Charge transfer with four strictly correlated electrons on 11 sites of a triangular lattice

A finite lattice model has four electrons, at most one per site. Along two unit vectors at 60°, the sites are A (0,0), B (1,0), C (1,1), D (6,0), E (5,1), F (5,2), G (6,2), H (4,3), J (4,4), K (3,5), L (4,5):

  A B         D
     C       E
              F G
             H
              J
             K L

The screened pair energy 120 exp(−r/2)/r is rounded to w = 73, 29, 22, 12, 9, 6, 5, 4, 3, 3, 2, 2, 2, 1, 1, 1, 1, 1, 1, 0, 0 at squared distances r² = 1, 3, 4, 7, 9, 12, 13, 16, 19, 21, 25, 27, 28, 31, 36, 37, 39, 48, 49, 52, 61. For 0 ≤ x ≤ 0.6 the mean occupations are ρ = A 0.15, B x, C 0.1 + x, D 0.6 − x, E 0.5, F 0.5, G 0.4, H 0.7 − x, J 0.4, K 0.35, L 0.3. A plan is a mixture of configurations (lists of occupied sites) with these means, and V(x) is the least mean repulsion of any plan.

The pair energies are
   B  C D  E  F  G  H  J  K  L
A 73 29 1  1  1  0  1  1  1  0
B    73 2  3  2  1  2  1  1  1
C       3  4  3  1  3  2  2  1
D         73 29 22 12  6  3  3
E            73 29 29 12  6  5
F               73 73 29 12 12
G                  29 22  9 12
H                     73 29 22
J                        73 73
K                           73

Lower bounds. For a potential u on the sites, let c be the least of repulsion minus summed u over the 330 configurations. Averaging over a plan gives V(x) ≥ c + Σ u_i ρ_i(x), a line of slope u_B + u_C − u_D − u_H. Each u below is optimal at the stated x, and a configuration that attains c is in brackets.
1. At x = 0, u = (0, 2, 5, 88, 115, 122, 70, 145, 141, 85, 80) has c = 67 − 351 = −284 (ADFJ) and Σuρ = 411.45 − 226x, so V ≥ 127.45 − 226x.
2. At x = 0.6, u = (0, 45, 47, 5, 50, 99, 54, 67, 74, 55, 55) has c = 65 − 220 = −155 (ACFJ) and Σuρ = 216.05 + 20x, so V ≥ 61.05 + 20x.
3. Lines 1 and 2 cross at x ≈ 0.27, where u = (0, 3, 6, 20, 64, 114, 68, 87, 89, 69, 64) has c = 58 − 215 = −157 (AEHL) and Σuρ = 268.65 − 98x, so V ≥ 111.65 − 98x.
4. Lines 1 and 3 cross at x ≈ 0.12, where u = (0, 2, 5, 42, 69, 120, 68, 109, 105, 85, 80) has c = 67 − 267 = −200 (ADFJ) and Σuρ = 319.45 − 144x, so V ≥ 119.45 − 144x.
5. Lines 2 and 3 cross at x ≈ 0.43, where u = (0, 4, 6, 6, 51, 101, 55, 69, 75, 55, 55) has c = 65 − 182 = −117 (ACFJ) and Σuρ = 216.25 − 65x, so V ≥ 99.25 − 65x.
6. Lines 1 and 4 cross at x ≈ 0.10, where u = (0, 2, 5, 86, 113, 120, 68, 143, 139, 85, 80) has c = 67 − 345 = −278 (ADFJ) and Σuρ = 405.25 − 222x, so V ≥ 127.25 − 222x.
7. Lines 3 and 4 cross at x ≈ 0.17, where u = (0, 2, 5, 36, 63, 114, 68, 103, 105, 85, 80) has c = 67 − 255 = −188 (ADFJ) and Σuρ = 305.65 − 132x, so V ≥ 117.65 − 132x.
8. Lines 3 and 5 cross at x ≈ 0.38, where u = (0, 4, 6, 6, 53, 103, 55, 76, 75, 55, 48) has c = 65 − 184 = −119 (ACFJ) and Σuρ = 221.05 − 72x, so V ≥ 102.05 − 72x.
9. Lines 2 and 5 cross at x ≈ 0.45, where u = (0, 4, 6, 5, 50, 99, 54, 67, 74, 55, 55) has c = 65 − 179 = −114 (ACFJ) and Σuρ = 211.95 − 62x, so V ≥ 97.95 − 62x.
10. Lines 3 and 7 cross at x ≈ 0.18, where u = (0, 2, 5, 20, 63, 114, 68, 87, 89, 69, 64) has c = 67 − 223 = −156 (ADFJ) and Σuρ = 268.05 − 100x, so V ≥ 112.05 − 100x.
11. Lines 3 and 8 cross at x ≈ 0.37, where u = (0, 4, 6, 17, 64, 114, 66, 87, 86, 66, 59) has c = 58 − 210 = −152 (AEHL) and Σuρ = 262.3 − 94x, so V ≥ 110.3 − 94x.
12. Lines 3 and 11 cross at x ≈ 0.34, where u = (0, 4, 6, 19, 64, 114, 68, 87, 88, 68, 63) has c = 58 − 214 = −156 (AEHL) and Σuρ = 267 − 96x, so V ≥ 111 − 96x.

Upper bounds. At both ends, and wherever the highest line changes, a plan attains it:
x = 0: 0.3 EGHK + 0.2 DFHL + 0.15 ADFJ + 0.1 CDFJ + 0.1 DEHJ + 0.1 EGHL + 0.05 DFJK costs 0.3·131 + 0.2·151 + 0.15·67 + 0.1·72 + 0.1·205 + 0.1·126 + 0.05·152 = 127.45.
Lines 1 and 6, x = 0.2/4 = 0.05: 0.3 EGHK + 0.15 CDFJ + 0.15 DFHL + 0.1 ADFJ + 0.1 EGHL + 0.05 AEHJ + 0.05 BDFJ + 0.05 DEHL + 0.05 DFJK costs 0.3·131 + 0.15·72 + 0.15·151 + 0.1·67 + 0.1·126 + 0.05·117 + 0.05·69 + 0.05·144 + 0.05·152 = 116.15.
Lines 6 and 4, x = 7.8/78 = 0.1: 0.3 EGHK + 0.2 CDFJ + 0.1 AEHL + 0.1 BDFJ + 0.1 DFHL + 0.1 EGHL + 0.05 ADFJ + 0.05 DFJK costs 0.3·131 + 0.2·72 + 0.1·58 + 0.1·69 + 0.1·151 + 0.1·126 + 0.05·67 + 0.05·152 = 105.05.
Lines 4 and 7, x = 1.8/12 = 0.15: 0.25 EGHK + 0.2 CDFJ + 0.15 EGHL + 0.1 AEHL + 0.1 BDFJ + 0.05 ADFJ + 0.05 BDFK + 0.05 CFHL + 0.05 DFJK costs 0.25·131 + 0.2·72 + 0.15·126 + 0.1·58 + 0.1·69 + 0.05·67 + 0.05·49 + 0.05·114 + 0.05·152 = 97.85.
Lines 7 and 10, x = 5.6/32 = 0.175: 0.25 CDFJ + 0.225 EGHK + 0.175 EGHL + 0.1 AEHL + 0.075 BDFK + 0.05 ADFJ + 0.05 BDFJ + 0.05 BFJK + 0.025 CFHL costs 0.25·72 + 0.225·131 + 0.175·126 + 0.1·58 + 0.075·49 + 0.05·67 + 0.05·69 + 0.05·118 + 0.025·114 = 94.55.
Lines 10 and 3, x = 0.4/2 = 0.2: 0.25 CDFJ + 0.2 EGHK + 0.15 AEHL + 0.15 EGHL + 0.1 BDFJ + 0.05 BDFK + 0.05 BFJK + 0.05 CFGK costs 0.25·72 + 0.2·131 + 0.15·58 + 0.15·126 + 0.1·69 + 0.05·49 + 0.05·118 + 0.05·100 = 92.05.
Lines 3 and 12, x = 0.65/2 = 0.325: 0.25 CEGJ + 0.175 BDFK + 0.15 AEHL + 0.125 CFHL + 0.1 BDFJ + 0.075 EGHK + 0.05 BFJK + 0.05 CFGK + 0.025 EGHL costs 0.25·70 + 0.175·49 + 0.15·58 + 0.125·114 + 0.1·69 + 0.075·131 + 0.05·118 + 0.05·100 + 0.025·126 = 79.8.
Lines 12 and 11, x = 0.7/2 = 0.35: 0.3 CEGJ + 0.2 BDFK + 0.15 AEHL + 0.15 CFHL + 0.05 BDFJ + 0.05 BFGK + 0.05 BFJK + 0.05 EGHK costs 0.3·70 + 0.2·49 + 0.15·58 + 0.15·114 + 0.05·69 + 0.05·98 + 0.05·118 + 0.05·131 = 77.4.
Lines 11 and 8, x = 8.25/22 = 0.375: 0.3375 CEGJ + 0.2125 BDFK + 0.15 AEHL + 0.1375 CFHL + 0.0625 BFGK + 0.05 BFJK + 0.025 BFHK + 0.0125 BDFJ + 0.0125 BEHL costs 0.3375·70 + 0.2125·49 + 0.15·58 + 0.1375·114 + 0.0625·98 + 0.05·118 + 0.025·119 + 0.0125·69 + 0.0125·62 = 75.05.
Lines 8 and 5, x = 2.8/7 = 0.4: 0.3 CEGJ + 0.2 BDFK + 0.1 AEHL + 0.1 BFGK + 0.1 CFHL + 0.05 ACFJ + 0.05 BEHL + 0.05 BFJK + 0.05 CEHL costs 0.3·70 + 0.2·49 + 0.1·58 + 0.1·98 + 0.1·114 + 0.05·65 + 0.05·62 + 0.05·118 + 0.05·64 = 73.25.
Lines 5 and 9, x = 1.3/3 = 13/30: 7/30 CEGJ + 11/60 CEHL + 1/6 BFGK + 2/15 BDFK + 7/60 ACFJ + 0.05 BEHL + 0.05 BFJK + 1/30 AEHL + 1/30 BDFL costs (7/30)·70 + (11/60)·64 + (1/6)·98 + (2/15)·49 + (7/60)·65 + 0.05·62 + 0.05·118 + (1/30)·58 + (1/30)·49 = 853/12.
Lines 9 and 2, x = 36.9/82 = 0.45: 0.2 CEGJ + 0.15 ACFJ + 0.15 BFGK + 0.15 CEHL + 0.1 BDFK + 0.1 BEHL + 0.05 BDFL + 0.05 BFJK + 0.05 CEGK costs 0.2·70 + 0.15·65 + 0.15·98 + 0.15·64 + 0.1·49 + 0.1·62 + 0.05·49 + 0.05·118 + 0.05·51 = 70.05.
x = 0.6: 0.3 BCFJ + 0.2 CEGK + 0.15 ACFL + 0.15 BEGK + 0.1 BEHL + 0.05 BFJL + 0.05 CEGJ costs 0.3·110 + 0.2·51 + 0.15·46 + 0.15·49 + 0.1·62 + 0.05·118 + 0.05·70 = 73.05.
Mixing neighbouring plans attains it in between, so V is exact throughout. Its greatest sag below its end-to-end chord is 18.4, and relative to that the largest gap was 102% with 2 lines, 12% with 3, 9.5% with 4, 1.3% with 5 or 6, 0.92% with 7, 0.69% with 8 to 10 and 0.14% with 11.

At a kink two potentials are optimal, so their difference stops a combination of counts n from fluctuating:
x | slope | in every optimal plan
0.05 | −226 → −222 | n(ABCKL) = 1
0.1 | −222 → −144 | 22n(DE) + 17n(HJ) = 39
0.15 | −144 → −132 | n(DEFH) = 2
0.175 | −132 → −100 | n(DHJKL) = 2
0.2 | −100 → −98 | n(BCE) = 1
0.325 | −98 → −96 | n(B) − n(DJKL) = −1
0.35 | −96 → −94 | 2n(L) + n(DGJK) = 2
0.375 | −94 → −72 | n(ABC) = 1
0.4 | −72 → −65 | 7n(L) − 2n(EF) − 7n(H) = −2
13/30 | −65 → −62 | 2n(FH) + n(DEGJ) = 3
0.45 | −62 → 20 | n(BC) = 1
For any bias b between −62 and 20, V(x) − bx is least at x = 0.45.